Weighted cluster bounds for the ionic Hubbard model on the two-leg ladder at n = 1

Spin-½ electrons move on an infinite one-dimensional lattice with sites A, B, C and D in each cell. Each cell's bonds, with the far end's cell offset in brackets, are of two types:
  α (legs): A–C, B–D, C–A(1), D–B(1), with t = 1
  β (rungs): A–B, C–D, with t = 1.5
Each site has three bonds.

  H = −Σ_bonds t T_ij + Σ_sites [(U/2) q_i² + ε q_i],

with T_ij = Σ_σ (c†_iσ c_jσ + h.c.) and q_i = n_i − 1. Here U = 6; ε = −2 on A and D; ε = 2 on B and C. There is n = 1 electron per site, and e is the ground-state energy per site. How well do clusters of 2 to 8 sites, and stars, bound e from below?

Bounds are rounded outwards (lower ones down, upper ones up), and levels are rounded down unless marked “about”. Unless stated otherwise, gaps and percentages come from the printed numbers.

Single bonds. Sharing each site's terms equally among its bonds writes H as a sum of two-site operators h.
  α, 4 per cell (1 = A, 2 = C): h = −T_12 + (q_1² + q_2²) − (2/3) q_1 + (2/3) q_2. Its covalent and two ionic singlets form [[0, −√2, −√2], [−√2, 2/3, 0], [−√2, 0, 10/3]]. With N = 0 to 4 electrons the lowest levels are 2, 1 − (1/3)√13 ≥ −0.2019, −1.3938, 1 − (1/3)√13 ≥ −0.2019 and 2.
  β, 2 per cell (1 = A, 2 = B): h = −1.5 T_12 + (q_1² + q_2²) − (2/3) q_1 + (2/3) q_2. Its covalent and two ionic singlets form [[0, −1.5√2, −1.5√2], [−1.5√2, 2/3, 0], [−1.5√2, 0, 10/3]]. The levels are 2, 1 − (1/6)√97 ≥ −0.6415, −2.3095, 1 − (1/6)√97 ≥ −0.6415 and 2.
The minima add, so e ≥ [4 × (−1.3938) + 2 × (−2.3095)]/4 ≥ −2.5486.

Stars. Give each site its own terms and half of each of its bonds. Its neighbours then enter through a single orbital 2, with hopping ½√(Σt²).
  A and D: Σt² = 2 × 1² + 1.5², so h = −√1.0625 T_12 + 3 q_1² − 2 q_1, with lowest levels 5, 2.5 − 0.75√13 ≥ −0.2042, −1.2735, 0.5 − 0.25√21 ≥ −0.6457 and 1 for N = 0 to 4.
  B and C: Σt² = 2 × 1² + 1.5², so h = −√1.0625 T_12 + 3 q_1² + 2 q_1, with lowest levels 1, 0.5 − 0.25√21 ≥ −0.6457, −1.2735, 2.5 − 0.75√13 ≥ −0.2042 and 5 for N = 0 to 4.
So e ≥ [2 × (−1.2735) + 2 × (−1.2735)]/4 = −1.2735.

Upper bounds come from trial states. Uncorrelated sites, filled at random so as to minimize just the on-site terms, have energy 0. A Hartree–Fock state (local spins up to 0.35, hardly any net spin) gives e ≤ −0.7852. Matrix-product states of bond dimension 16, 40 and 100 give e ≤ −0.8749, −0.8897 and −0.8932. A gap is the distance from a lower bound to −0.8932, relative to the energy 0.8932 gained over the uncorrelated sites.

Anderson's clusters. Averaging a ground state over the lattice's symmetries keeps its energy and gives equivalent terms equal means. The equivalent sites are A ~ D and B ~ C. So if a cluster operator h has the same total coefficient, for each type of term, as one cell of H − μ Σ q_i, then 4e = ⟨h⟩, which is at least the lowest level λ of h over all sectors of particle number and Sᶻ. Each bound has its own best μ, and a cluster's means refer to a mixture of the lowest states of h with the right density. The table gives the lower bound on e when each total is shared equally, and when the shares are optimized. Sites are named by position, so B1 is site B of cell 1.
row | sites | shape | bonds | largest sector | equal weights | optimized | gap | seconds
(a) | A0 B0 C0 | path | 1α 1β | 9 | −1.6529 | −1.6432 | 84% | <0.1
(b) | A0 B0 C0 D0 | 4-ring | 2α 2β | 36 | −1.2662 | −1.2662 | 42% | <0.1
(c) | A0 C0 D0 A1 | star | 2α 1β | 36 | −1.2997 | −1.2780 | 43% | 0.1
(d) | A0 B0 C0 D0 A1 | 4-ring, one dangling site | 3α 2β | 100 | −1.1708 | −1.0690 | 20% | 0.2
(e) | A0 B0 C0 D0 A1 B1 | two 4-rings | 4α 3β | 400 | −1.1167 | −1.0424 | 17% | 0.2
(f) | A0 B0 C0 D0 A1 B1 C1 | two 4-rings, one dangling site | 5α 3β | 1225 | −1.0703 | −0.9871 | 11% | 2
(g) | A0 B0 C0 D0 A1 B1 C1 D1 | three 4-rings | 6α 4β | 4900 | −1.0424 | −0.9628 | 7.8% | 9
Optimized, (f) with 7 sites beats every equal-weight row.

Number the sites as listed, from 1. Row (a) has bonds α 13, β 12. Its optimized weights, at μ = −0.06, round to
  h = −4 T_13 − 3 T_12 + 6 q_1² + 1.65 q_2² + 4.35 q_3² − 3.88 q_1 + 1.36 q_2 + 2.76 q_3.
With 0, 1, 2, … electrons the lowest levels are about 11.76, −0.39, −6.570, −6.574, −4.07, 2.56, 12.24. The proved minimum gives e ≥ −6.5736/4 = −1.6434. A separate certificate, not shown, has less rounded coefficients, and its own minimum over all particle numbers gives −1.6432.

Row (d) has bonds α 13 24 35, β 12 34. Its optimized weights, at μ = 0.18, round to
  h = −1.99 T_13 − 1.19 T_24 − 0.82 T_35 − 1.26 T_12 − 1.74 T_34 + 3.23 q_1² + 2.68 q_4² + 0.09 q_5² + 1.48 q_2² + 4.52 q_3² − 2.34 q_1 − 2.01 q_4 − 0.01 q_5 + 0.87 q_2 + 2.77 q_3.
The levels are about 12.72, 5.64, −0.25, −3.24, −4.08, −4.276, −4.275, −3.66, −1.58, 2.92, 11.28. The proved minimum gives e ≥ −4.2760/4 = −1.0690.

Row (e) has bonds α 13 24 35 46, β 12 34 56. Its optimized weights, at μ = 0, round to
  h = −2(T_13 + T_35)/2 − 2(T_24 + T_46)/2 − 1.21(T_12 + T_56)/2 − 1.79 T_34 + 2.15(q_1² + q_5²)/2 + 3.85 q_4² + 2.15(q_2² + q_6²)/2 + 3.85 q_3² − 1.36(q_1 + q_5)/2 − 2.64 q_4 + 1.36(q_2 + q_6)/2 + 2.64 q_3.
The levels are about 12.00, 4.65, 0.72, −1.19, −2.88, −3.68, −4.169, −3.68, −2.88, −1.19, 0.72, 4.65, 12.00. The proved minimum gives e ≥ −4.1695/4 ≥ −1.0424.

Row (f) has bonds α 13 24 35 46 57, β 12 34 56. In its certificate, at μ = −0.08, h is the sum over rows of the coefficient times the average of the operators.
operators | equal share | mean at equal shares (uncertified) | optimized coefficient, rounded
T_ij on α bonds, total −4:
  T_13 | 1/5 | 0.70 | −0.7
  T_24 | 1/5 | 0.56 | −0.71
  T_35 | 1/5 | 0.62 | −1.27
  T_46 | 1/5 | 1.08 | −0.87
  T_57 | 1/5 | 1.27 | −0.45
T_ij on β bonds, total −3:
  T_12 | 1/3 | 1.28 | −0.47
  T_34 | 1/3 | 0.75 | −1.56
  T_56 | 1/3 | 0.82 | −0.97
q_i² on A and D, total 6:
  q_1² | 1/3 | 0.32 | 0.64
  q_4² | 1/3 | 0.33 | 2.81
  q_5² | 1/3 | 0.34 | 2.55
q_i² on B and C, total 6:
  q_2² | 1/4 | 0.32 | 0.91
  q_3² | 1/4 | 0.32 | 3.63
  q_6² | 1/4 | 0.34 | 1.36
  q_7² | 1/4 | 0.29 | 0.1
q_i on A and D, total −3.84:
  q_1 | 1/3 | 0.25 | −0.37
  q_4 | 1/3 | 0.24 | −1.84
  q_5 | 1/3 | 0.24 | −1.63
q_i on B and C, total 4.16:
  q_2 | 1/4 | −0.24 | 0.62
  q_3 | 1/4 | −0.22 | 2.5
  q_6 | 1/4 | −0.25 | 0.97
  q_7 | 1/4 | −0.25 | 0.07
The levels are about 11.68, 5.91, 1.00, −1.54, −2.79, −3.62, −3.947, −3.949, −3.77, −3.35, −2.35, −0.67, 1.48, 5.38, 12.32. The proved minimum gives e ≥ −3.9488/4 = −0.9872. A separate certificate with less rounded coefficients gives −0.9871. Equal weights let ⟨T_57⟩ exceed ⟨T_24⟩ by 0.71, and the optimum brings both to about 0.90.

Reweighting (f) gains 0.0832, or 47% of its gap at equal weights. By the unrounded bounds of separate runs, reweighting only T_ij gives 50% of that gain, only q_i² gives 1% and only q_i gives 1%. Reweighting all but T_ij gives 10%, all but q_i² gives 53% and all but q_i gives 67%.

The gap 0.0939 of (f) splits among the terms of H by the difference of their uncertified means:
term | coefficient per site | mean in the bound | in the best trial state | part of the gap
T_ij on α bonds | −1 | 0.8989 | 0.4955 | 0.403
T_ij on β bonds | −0.75 | 0.7679 | 1.0685 | −0.225
q_i² on A and D | 1.5 | 0.3321 | 0.2669 | −0.098
q_i² on B and C | 1.5 | 0.3257 | 0.2669 | −0.088
q_i on A and D | −1 | 0.2495 | 0.1986 | 0.051
q_i on B and C | 1 | −0.2495 | −0.1986 | 0.051

Result: −0.9628 ≤ e ≤ −0.8932, a gap of 7.8%. The lower bound comes from row (g), by a separate certificate that is not shown. The best mean-field energy found, −0.7852, is too high by 0.1080 to 0.1776.